Two qubits with YY coupling, and one mode with transverse coupling

With Pauli matrices X, Y, Z and an untruncated oscillator a, in units of a's quantum,
H = 0.5(Z₁ + Z₂) + 0.5Y₁Y₂ + a†a + 0.8X₂(a + a†).
Bound the ground energy E from below, by sums of squares and by constraints on the ground state's moments.

Bounds are rounded outwards (lower ones down, upper ones up). Gaps and percentages come from the printed numbers, unless stated otherwise.

H is real and commutes with Z₁Z₂(−1)^(a†a). A Ritz state with up to 10 quanta gives E ≤ −1.46033919, which is S ≈ 0.342 below the uncoupled level at −1.118. Dropping the square A†A with A = 0.8X₂ + a leaves −0.64 + 0.5(Z₁ + Z₂) + 0.5Y₁Y₂, so E ≥ −1.7581, a gap of 0.87 S.

Any other squares A†A may be dropped too, if what remains acts on the qubits alone. Letting A combine a, a† and qubit operators of the same symmetry gives −1.5077, closing 84% of that gap. Further terms in A, the best pair first, with the runners-up in brackets:
Z₁Z₂a and Z₁Z₂a†: −1.4689, 97% closed (in their place, the pair with Z₂a would reach about −1.4696 and that with Z₁a −1.4977).
Z₁a and Z₁a†: −1.4668, 98% closed (in their place, the pair with Z₂a would reach about −1.4668 and that with X₁X₂a −1.4681).

Pruned and rounded, such a certificate is H = R + Σ Qᵢⱼvᵢ†vⱼ, with Q positive semidefinite and given by its lower triangle:
v = (X₁, X₂, iY₁Z₂, iZ₁Y₂, a, a†, Z₁Z₂a, Z₁Z₂a†),
Q = [0.028; 0.048, 0.414; 0.021, 0.077, 0.028; 0.077, 0.277, 0.048, 0.414; −0.027, 0.33, 0.027, 0.07, 0.469; 0.027, 0.07, 0.027, 0.07, 0, 0.031; 0.027, 0.07, −0.027, 0.33, −0.03, 0, 0.469; 0.027, 0.07, 0.027, 0.07, 0, 0.03, 0, 0.031].
Expanding reproduces H's terms with oscillators, here up to adjoints:
X₂a: 0.33 + 0.07 + 0.33 + 0.07 = 0.8
a†a: 0.469 + 0.031 + 0.469 + 0.031 = 1
X₁a: −0.027 + 0.027 − 0.027 + 0.027 = 0
iY₁Z₂a: −0.027 + 0.027 − 0.027 + 0.027 = 0
iZ₁Y₂a: −0.07 + 0.07 − 0.07 + 0.07 = 0
Z₁Z₂a†a: −2·0.03 + 2·0.03 = 0
What remains is R = −0.946 + 0.5(Z₁ + Z₂) − 0.192(X₁X₂ − Y₁Y₂) + 0.536Z₁Z₂, whose lowest eigenvalue gives E ≥ −1.482. This short version closes 93% of the first gap.

Allowing every A that is linear in the oscillator is the same as minimizing ⟨H⟩ over moments of degree 2 with all ⟨A†A⟩ ≥ 0, and gives −1.4668. An eigenstate also has ⟨[H, O]⟩ = 0, which that optimum violates. Of the most violated cases, these four gain most, with shares from unrounded bounds:
[H, iY₁X₂a†a] = 0.8i(Y₁a − Y₁a†) + Z₂a†a + X₁X₂a†a − Y₁Y₂a†a has the mean 0.088. Imposed alone, it closes 56% of what is left.
[H, X₁a] = −0.8X₁X₂ − X₁a + iY₁a − iZ₁Y₂a has the mean 0.055. Imposed alone, it closes 41% of what is left.
[H, X₁X₂a²] = −1.6X₁a − 2X₁X₂a² + i(X₁Y₂a² + Y₁X₂a²) has the mean −0.10. Imposed alone, it closes 32% of what is left.
[H, iY₁a] = −0.8iY₁X₂ + X₁a − iY₁a has the mean −0.055. Imposed alone, it closes 22% of what is left.
A ground state has ⟨O†[H, O]⟩ ≥ 0 as well, since O cannot lower its energy. One case limits the fourth moment:
O = a²: ⟨1.6X₂a†²a + 2a†²a²⟩ ≤ 0.

In the table O runs over the products whose commutator fits the degree, and ⟨Oᵢ†[H, Oⱼ]⟩ is a positive matrix.
constraints | moments | lower bound | gap/S | time
degree 2: squares | 27 | −1.4668 | 0.019 | 9 ms
and [H, O] | 27 | −1.46103 | 0.0020 | 10 ms
and O†[H, O] | 27 | −1.46062 | 8.2e-4 | 30 ms
degree 4: squares alone | 65 | −1.4668 | 0.019 | 30 ms
and O†[H, O] for O = a² | 65 | −1.46048 | 4.1e-4 | 20 ms
and [H, O] | 65 | −1.460357 | 5.2e-5 | 20 ms
and O†[H, O] | 65 | −1.46033922* | 8.8e-8 | 70 ms
*Proved, but the solver was too inaccurate to tell whether these constraints give more.
Squares of degree 4 alone gain nothing, as their quartic terms cannot cancel. The solver's residuals are bounded with the ground state's ‖aᵏψ‖ ≤ 0.8ᵏ, which follows from taking those powers for O. Maximizing ⟨H⟩ under the last row's constraints gives E ≤ −1.4603391 with no trial state.

With ⟨H⟩ held below the Ritz bound, the sixth row encloses these moments of the equal mixture of ground states:
moment | first row's optimum (uncertified) | proved
⟨Z₁⟩ | −0.941 | [−0.9395, −0.9394]
⟨Z₂⟩ | −0.616 | [−0.6182, −0.6178]
⟨Y₁Y₂⟩ | −0.308 | [−0.3201, −0.3199]
⟨X₂a⟩ | −0.535 | [−0.5076, −0.5073]
⟨a²⟩ | 0.428 | [0.4059, 0.4061]
⟨a†a⟩ | 0.321 | [0.2902, 0.2904]